Ground state of 4 logarithmic charges on the interval (0, 1) beside 2 fixed charges

4 classical unit charges move on the interval (0, 1), with the pair energy −ln|x − x′|. Each also has the energy U(x) = −ln|x| − (3/2) ln|x − 1|, from a charge 1 fixed at 0 and a charge 3/2 fixed at 1. Find the lowest energy E₀, and how close small clusters come to it from below.

Bounds are rounded outwards (lower ones down, upper ones up). Gaps come from the printed bounds.

With the order fixed, every term is convex, so the energy lies above its tangent plane and a stationary point is that sector's minimum. Following Stieltjes, let y = Π(x − x_i). The force on x_i from the other mobile charges is y″/(2y′), and must equal U′ = −1/x − (3/2)/(x − 1). So (x² − x)y″ + (5x − 2)y′ vanishes at all 4 zeros of y, and is a multiple of y. The leading power fixes the factor as 32.

The operator acts as x ↦ 5x − 2, x² ↦ 12x² − 6x, x³ ↦ 21x³ − 12x², x⁴ ↦ 32x⁴ − 20x³. Matching powers from the top, each coefficient is the one before times −20/11, −3/5, −2/9, −1/16, so y is proportional to the shifted Jacobi polynomial 66x⁴ − 120x³ + 72x² − 16x + 1, with zeros at 0.101, 0.313, 0.578, 0.825.

The energy needs only symmetric functions. The discriminant Π(x_i − x_j)² is 2⁵·3⁻¹·11⁻⁶, while |y(0)| = 2⁻¹·3⁻¹·11⁻¹ and |y(1)| = 2⁻¹·11⁻¹. So
E₀ = 1.5 ln 3 + 5.5 ln 11,
which lies between 14.836342 and 14.836343.

Cluster bounds, for comparison. Averaging over all subsets of m charges, E is 12/(m(m − 1)) times the mean energy of a subset in the weaker field tU, with t = (m − 1)/3. The same equation gives a subset's minimum. The last column is the gap per pair, relative to the unit coupling.
m | t | polynomial | best positions | minimum | factor | lower bound | gap
2 | 1/3 | 44x² − 40x + 5 | 0.15, 0.759 | 2.01296 | 6 | 12.077 | 46%
3 | 2/3 | 836x³ − 1140x² + 420x − 35 | 0.118, 0.443, 0.803 | 6.97299 | 2 | 13.945 | 15%